A one-dimensional mixture of two Bose gases and one Fermi gas with contact repulsion

Spinless particles fill an infinite line, with ħ = 1, total density 1 and pair potentials λc δ(x − x′). We bound the ground-state energy per particle, E, at λ = 0.02, 0.1, 0.5 and 5.

Species | Density | Mass | c with A | c with B | c with C
A (boson) | 0.4 | 1 | 4 | 2 | 5
B (boson) | 0.5 | 1.25 | 2 | 2 | 2
C (fermion) | 0.1 | 1.25 | 5 | 2 | –

Bounds on E and e(γ) are rounded outwards (lower ones down, upper ones up). Gaps come from the printed numbers.

A Lieb–Liniger gas of density n, inverse mass μ and coupling g has the energy density μn³e(γ)/2, with γ = g/(μn). Here e rises from γ at weak coupling to π²/3, and is enclosed from its integral equation, at the unrounded γ. The lowest state of any symmetry is bosonic, so this is a lower bound for any set of species that share μ and g. Split H into such pieces, where the μ's of those that hold a species add to at most its 1/mass, and the g's of those that hold a pair to at most its λc. The pieces' energies add to a lower bound. Like fermions never meet, so their coupling counts as ∞.

λ | Piece | n | μ | g | γ | e(γ) ≥ | Energy
0.02 | ABC | 1 | 0.55 | 0.04 | 0.0727 | 0.06474 | 0.017804
0.02 | AC | 0.5 | 0.25 | 0.04 | 0.320 | 0.2497 | 0.003902
So E ≥ 0.02170. Unused coupling: AC 0.02.
0.1 | ABC | 1 | 0.59 | 0.2 | 0.339 | 0.2626 | 0.07747
0.1 | AC | 0.5 | 0.21 | 0.16 | 1.52 | 0.8719 | 0.01144
0.1 | A | 0.4 | 0.2 | 0.04 | 0.500 | 0.3659 | 0.00234
So E ≥ 0.0912. Unused coupling: AC 0.14.
0.5 | ABC | 1 | 0.74 | 1 | 1.35 | 0.8000 | 0.2960
0.5 | AC | 0.5 | 0.055 | 0.32 | 11.6 | 2.414 | 0.0083
0.5 | A | 0.4 | 0.205 | 0.68 | 8.29 | 2.173 | 0.0143
0.5 | C | 0.1 | 0.005 | ∞ | ∞ | 3.289 | 8×10⁻⁶
So E ≥ 0.318. Unused coupling: AC 1.18.
5 | ABC | 1 | 0.8 | 10 | 12.5 | 2.461 | 0.9844
5 | A | 0.4 | 0.2 | 10 | 125 | 3.187 | 0.0204
So E ≥ 1.004. Unused coupling: AC 15.

From above, a group of species shares one Lieb–Liniger wavefunction, with μ averaged over its particles and g over its pairs. Groups that overlap are independent, and add the mean field λc n n′ for each two of their species. Separate domains divide the line; n is then the density inside one, and its energy is weighted by its share.

λ | Group | Domain (share) | n | μ | g | γ | e(γ) ≤ | Energy
0.02 | AB | 1 (1) | 0.9 | 8/9 | 97/2025 | 0.0599 | 0.05390 | 0.017464
0.02 | C | 1 (1) | 0.1 | 0.8 | ∞ | ∞ | 3.290 | 0.001316
Mean field adds 0.006000, so E ≤ 0.02478.
0.1 | AB | 1 (1) | 0.9 | 8/9 | 97/405 | 0.299 | 0.2357 | 0.07637
0.1 | C | 1 (1) | 0.1 | 0.8 | ∞ | ∞ | 3.290 | 0.00132
Mean field adds 0.03000, so E ≤ 0.1077.
0.5 | AB | 1 (0.83) | 90/83 | 8/9 | 97/81 | 1.24 | 0.7525 | 0.3539
0.5 | C | 2 (0.17) | 10/17 | 0.8 | ∞ | ∞ | 3.290 | 0.0455
So E ≤ 0.400.
5 | AB | 1 (0.89) | 90/89 | 8/9 | 970/81 | 13.3 | 2.5012 | 1.0231
5 | C | 2 (0.11) | 10/11 | 0.8 | ∞ | ∞ | 3.2899 | 0.1088
So E ≤ 1.132.

Method | λ = 0.02 | λ = 0.1 | λ = 0.5 | λ = 5
E ≥, pieces of one species (0.02 s per λ) | 0.01094 | 0.0400 | 0.118 | 0.239
E ≥, pieces of up to two species (0.06 s) | 0.01941 | 0.0789 | 0.268 | 0.777
E ≥, pieces of up to three species (0.06 s) | 0.02170 | 0.0912 | 0.318 | 1.004
E ≤, all independent | 0.02495 | 0.1101 | 0.469 | 3.740
E ≤, one group | 1.44755 | 1.4476 | 1.448 | 1.448
E ≤, all apart | 0.04245 | 0.1412 | 0.436 | 1.155
E ≤, best grouping | 0.02478 | 0.1077 | 0.400 | 1.132
best gap/upper bound | 12% | 15% | 21% | 11%